Bounds on the magnetization curve of the spin-1 Heisenberg antiferromagnet on a bond-depleted body-centred cubic lattice, J = (1, 1)

Spins 1 sit on an infinite body-centred cubic lattice with 1/4 of its bonds removed. Its 3D cell has four sites (A1, A2, B1, B2), and B1(0,−1,0) is B1 shifted by (0,−1,0) cells. Each cell's twelve bonds form two symmetry classes:
class 1, J₁ = 1: A1–B1, A1–B1(0,−1,0), A1–B1(0,0,1), A1–B1(−1,−1,0), A2–B2, A2–B2(0,1,0), A2–B2(0,0,−1), A2–B2(1,1,0) (making separate nets)
class 2, J₂ = 1: A1–A2, A1–A2(1,0,0), A1–A2(0,−1,0), A1–A2(0,−1,−1) (making a connected net)
H = Σ J Sᵢ·Sⱼ − h Σ Sᶻᵢ counts each bond once, with ħ = 1. Bound the ground-state energy per site e at every h ≥ 0, and the field h* at which all spins become polarized.

Decimal bounds and ranges are rounded outwards (lower ends down, upper ends up). Gaps come from the rounded bounds.

Let c₁, c₂ be the mean of ⟨S·S⟩ over each class, and m that of ⟨Sᶻ⟩, which by site letter is m = (1/2)m(A) + (1/2)m(B). Then e = 2c₁ + c₂ − hm. A piece with total spin T has Tᶻ ≤ T, so any rising line under its levels, plotted against T, is an operator inequality in Tᶻ. Averaged over the piece's symmetry copies, it holds for these means in any state. S₁, S₂, … are a piece's spins as listed, and a sum of spins shares its letter with its quantum number.

The bond A1–B1 has levels −2, −1, 1 at T = 0, 1, 2, so c₁ ≥ max[−2, m(A) + m(B) − 2, 2m(A) + 2m(B) − 3].
The bond A1–A2 likewise gives c₂ ≥ max[−2, 2m(A) − 2, 4m(A) − 3].
(a) On the eight-arm star {A1, A2, B1, A2(1,0,0), A2(0,−1,0), B1(0,−1,0), B1(0,0,1), A2(0,−1,−1), B1(−1,−1,0)}, K = S₂+…+S₉ and T = S₁+K give S₁·K = (1/2)T(T+1) − (1/2)K(K+1) − 1. Its lowest level for each T is −2, −3, −4, −5, −6, −7, −8, −9, −1, 8 at T = 0, 1, 2, 3, 4, 5, 6, 7, 8, 9, and Tᶻ averages to 5m(A) + 4m(B). So
  4c₁ + 4c₂ ≥ max[−9, 40m(A) + 32m(B) − 65, 45m(A) + 36m(B) − 73].
(b) On the four-arm star {A1, B1, B1(0,−1,0), B1(0,0,1), B1(−1,−1,0)}, K = S₂+S₃+S₄+S₅ and T = S₁+K give S₁·K = (1/2)T(T+1) − (1/2)K(K+1) − 1. Its lowest level for each T is −2, −3, −4, −5, −1, 4 at T = 0, 1, 2, 3, 4, 5, and Tᶻ averages to m(A) + 4m(B). So
  4c₁ ≥ max[−5, 4m(A) + 16m(B) − 17, 5m(A) + 20m(B) − 21].
(c) On the square {A1, B2, A2, A2(0,−1,0)} (opposite corners first), K = S₁+S₂, L = S₃+S₄ and T = K+L give K·L = (1/2)T(T+1) − (1/2)L(L+1) − (1/2)K(K+1). Its lowest level for each T is −6, −5, −3, 0, 4 at T = 0, 1, 2, 3, 4, and Tᶻ averages to 3m(A) + m(B). So
  2c₁ + 2c₂ ≥ max[−6, 3m(A) + m(B) − 6, 6m(A) + 2m(B) − 7, 9m(A) + 3m(B) − 9, 12m(A) + 4m(B) − 12].

Minimizing e under these, with c₁ ≤ 1, c₂ ≤ 1, |m(A)| ≤ 1 and |m(B)| ≤ 1, gives a broken line:
h | optimal c₁, c₂ | optimal m(A), m(B) | e ≥
0 to 2 | −5/4, −1 | 0, 3/4 | −7/2 − (3/8)h
2 to 8 | −13/12, −7/6 | 1/6, 3/4 | −10/3 − (11/24)h
8 to 26/3 | −1, −1 | 1/4, 3/4 | −3 − (1/2)h
26/3 to 11 | −4/7, −13/14 | 11/28, 23/28 | −29/14 − (17/28)h
11 to 59/5 | −1/4, −11/16 | 1/2, 7/8 | −19/16 − (11/16)h
59/5 to 72/5 | 3/13, −3/13 | 9/13, 12/13 | 3/13 − (21/26)h
above 72/5 | 1, 1 | 1, 1 | 3 − h
As e is concave in h, and its slope is at least −1, only the corners need proof, each by a positive combination of the inequalities. For example:
  h = 0: e = (c₁ + c₂) + c₁ ≥ −9/4 − 5/4 = −7/2
  h = 26/3: e = (1/3)(c₁ − 2m(A) − 2m(B)) + (2/3)(c₁ − m(A) − 4m(B)) + (c₁ + c₂ − 3m(A) − m(B)) ≥ −1 − 17/6 − 7/2 = −22/3
  h = 72/5: e = (14/15)(c₁ − 2m(A) − 2m(B)) + (c₂ − 4m(A)) + (4/15)(4c₁ − 5m(A) − 20m(B)) ≥ −14/5 − 3 − 28/5 = −57/5

Trial states give upper bounds. In the cone state the spins have azimuth 0° at A1, 180° at A2, 180° at B1, 0° at B2 in every cell, and one polar angle θ. So e ≤ −3 sin²θ + 3 cos²θ − h cos θ, which is least at cos θ = (1/12)h, up to 1.
State 1 has A1 and B2 down and the rest up: c₁ = −1, c₂ = −1 and m = 0, so e ≤ −3.
State 2 has all spins up: c₁ = 1, c₂ = 1 and m = 1, so e ≤ 3 − h.

The pieces are added one at a time below. Gaps are relative to 3.000, the size of the trial energy at h = 0. The last column is what the inequalities allow once e is at most the trial energy, before that is rounded.
h | e ≥ from bonds | with (a) | with (b) | with (c) | e ≤ | gap | m over its saturated value
0 | −6.000 | −4.250 | −3.500 | −3.500 | −3.000 (state 1) | 17% | ≤ 0.50
2.5 | −6.000 | −4.500 | −4.500 | −4.480 | −3.260 (cone) | 41% | ≤ 0.65
5 | −6.500 | −5.844 | −5.788 | −5.625 | −4.041 (cone) | 53% | 0.10 to 0.78
7.5 | −7.750 | −7.329 | −7.132 | −6.771 | −5.343 (cone) | 48% | 0.24 to 0.88
10 | −9.000 | −8.813 | −8.475 | −8.143 | −7.166 (cone) | 33% | 0.36 to 0.97
12.5 | −10.375 | −10.375 | −10.094 | −9.866 | −9.500 (state 2) | 12% | 0.56 to 1.00

Above h = 72/5 the lower bound equals the polarized state's energy, so h* ≤ 72/5. The cone is lower than that state up to h = 12. Small tilts εu, with u = 5, −5, −2, 2 on A1, A2, B1, B2, do better. As Σ(uᵢ − uⱼ)² is 392 and 400 by class, they change a cell's energy by ε²/2 times hΣSᵢuᵢ² − ΣJSᵢSⱼ(uᵢ − uⱼ)² = 58h − 792, which is negative for h < 396/29. So 13.655 ≤ h* ≤ 14.400.